Stretching zero-point energy of 2-methoxypropene

Consider the 8 bonds to hydrogen of 2-methoxypropene (SMILES C=C(C)OC), with the dihedral C(also bonded to H and H)–C–O–C near 0°, leaving out all other motion: 1 is C–H (1.099 Å, a = 1.93 Å⁻¹); 2 and 3 are C–H (1.105 Å, a = 1.97 Å⁻¹); 4 is C–H (1.090 Å, a = 1.91 Å⁻¹); 5 is C–H (1.090 Å, a = 1.91 Å⁻¹); 6 and 7 are C–H (1.103 Å, a = 1.94 Å⁻¹); 8 is C–H (1.098 Å, a = 1.92 Å⁻¹). With Δrᵢ a bond's extension and aᵢ its Morse parameter, let xᵢ = aᵢΔrᵢ ∈ ℝ, pᵢ = −i∂/∂xᵢ and yᵢ = 1 − exp(−xᵢ). Wilson's kinetic matrix and B3LYP/def2-SVP force constants, rounded and without couplings under 0.4%, give symmetric matrices g and f. In cm⁻¹, H = p·gp + y·fy, with

p·gp = 67.5p₁² + 70.4(p₂² + p₃²) + 66.1(p₄² + p₅²) + 68.2(p₆² + p₇²) + 66.8p₈² − 3.5(p₁p₂ + p₁p₃ + p₂p₃) − 4.7p₄p₅ − 3.1p₆p₇ − 3.4(p₆p₈ + p₇p₈),
y·fy = 36500y₁² + 33200(y₂² + y₃²) + 39400y₄² + 39500y₅² + 35100(y₆² + y₇²) + 37000y₈² + 400(y₁y₂ + y₁y₃) + 520y₂y₃ + 460y₆y₇.

Bound its lowest eigenvalue E. All claims are about this model, not about experiment.

Bounds, including any figure marked "at least", are rounded outwards (lower ones down, upper ones up); within lower bounds, ε and d·η/2 are rounded up, and the bonds' energies down. The percentages below come from the printed numbers.

Uncoupled, each bond would be a Morse oscillator with energy √(gᵢᵢfᵢᵢ) − gᵢᵢ/4, in all 1552.759 + 2·1511.217 + 1597.272 + 1599.318 + 2·1530.147 + 1555.432 = 12387.509. Since |2gᵢⱼpᵢpⱼ| ≤ ε(gᵢᵢpᵢ² + gⱼⱼpⱼ²) for ε = |gᵢⱼ|/√(gᵢᵢgⱼⱼ), and likewise for f, paying for the cross terms leaves the shares (0.948, 0.949, 0.949, 0.964, 0.964, 0.951, 0.951, 0.948) of the gᵢᵢ and (0.988, 0.986, 0.986, 1, 1, 0.993, 0.993, 1) of the fᵢᵢ. So E ≥ 1503.08 + 2·1462.15 + 1568.55 + 1570.56 + 2·1487.31 + 1514.87 = 12055.98, and with one quantum in bond 2 the next level is at least 14880.08.

Completing a square with any vector field F(x) gives p·gp ≥ div F − F·g⁻¹F. Take F = N(y − η) for a matrix N with diagonal d, so that div F = Σdᵢ(1 − yᵢ), and put η = f⁻¹d/2. What remains is a quadratic form, and

E ≥ tr N − d·η/2 whenever f − Nᵀg⁻¹N ⪰ 0.

For N = diag(1538.4, 1499.8, 1499.8, 1584.8, 1586.9, 1514.4, 1514.4, 1532.3) that matrix has the pivots 1390, 882, 0.990, 1360, 0.509, 1430, 1220, 7.47, and E ≥ 12270.8 − 129.65. The choice N = √(gf) makes the matrix vanish. Its trace is half the sum of the harmonic frequencies 3015.0, 3038.7, 3083.3, 3119.1, 3153.9, 3171.7, 3173.6, 3286.6, which before their rounding is at least 12520.917. It has d = (1569.26, 1528.42, 1528.42, 1613.54, 1615.59, 1546.90, 1546.90, 1571.88) and η = (0.0212, 0.0227, 0.0227, 0.0205, 0.0205, 0.0219, 0.0219, 0.0212), whose unrounded values give d·η/2 ≤ 134.986.

From above, take the product of exp(−bᵢ(1 − mᵢ)xᵢ + bᵢyᵢ), with b = (23.25, 21.72, 21.72, 24.41, 24.45, 22.69, 22.69, 23.53) and means ⟨y⟩ = m = (0.0213, 0.0227, 0.0227, 0.0205, 0.0205, 0.0219, 0.0219, 0.0212). Its energy is 6126.88 (kinetic) + 6126.41 (variances) + 135.11 (m·fm). Ritz's method multiplies it by polynomials in y. Each distance below is to the best opposite bound, 12385.950594 or 12385.950596, relative to the anharmonic correction 134.986.

method | bound | distance | time
N diagonal | ≥ 12141.15 | 181% | 40 ms
N on bonds that meet (22 entries) | ≥ 12385.931 | 0.015% | 30 ms
N full (64 entries) | ≥ 12385.931 | 0.015% | 20 ms
degree 0 (1 function) | ≤ 12388.4 | 1.8% | 40 ms
degree 2 (45 functions) | ≤ 12385.988 | 0.028% | 40 ms
degree 4 (495 functions) | ≤ 12385.950668 | 5.5×10⁻⁵% | 60 ms
degree 6 (3003 functions) | ≤ 12385.950596 | 1.5×10⁻⁶% | 100 ms

Temple's inequality, with the variance 0.004289 at degree 6 and the next level's bound 14880.08, gives E ≥ 12385.950594. That beats the full N. So 12385.950594 ≤ E ≤ 12385.950596 for 2-methoxypropene, and the uncoupled value is too high by at least 1.5.

Forcing some entries of N to zero, and maximizing its trace again, shows what the 5 kinds of pair with the largest |NᵢⱼNⱼᵢ| are worth; the loss is the fall in the lower bound. Couplings are relative to the geometric mean of the diagonal, and the correlation of the y's is the Ritz state's.

pairs | bonds | in g | in f | correlation | loss
(4,5) | C–H, C–H | −0.036 | 0 | −0.018 | 56
(6,8) (7,8) | C–H, C–H | −0.025 | 0 | −0.013 | 55
(1,2) (1,3) | C–H, C–H | −0.025 | 0.006 | −0.015 | 43
(2,3) | C–H, C–H | −0.025 | 0.008 | −0.016 | 26
(6,7) | C–H, C–H | −0.023 | 0.007 | −0.015 | 25

For other masses, recalculate the full N, and the Ritz value at degree 6 with b and m adapted to the new g. A deuteron on bond 1 makes g₁₁ = 36.37 and 11975.829 ≤ E ≤ 11975.849. A deuteron on bond 2 makes g₂₂ = 37.97 and 11987.550 ≤ E ≤ 11987.571. A deuteron on bond 4 makes g₄₄ = 35.61 and 11963.966 ≤ E ≤ 11963.987. A deuteron on bond 5 makes g₅₅ = 35.61 and 11963.422 ≤ E ≤ 11963.442. A deuteron on bond 6 makes g₆₆ = 36.75 and 11982.013 ≤ E ≤ 11982.034. A deuteron on bond 8 makes g₈₈ = 35.99 and 11975.178 ≤ E ≤ 11975.199. In this model deuterium therefore prefers bond 5 (C–H), by at least 0.52 cm⁻¹.

Gaps and ratios use the printed bounds unless stated. Intermediate decimals and uncertified values are each rounded from full precision. The final lower bound is from Temple's inequality.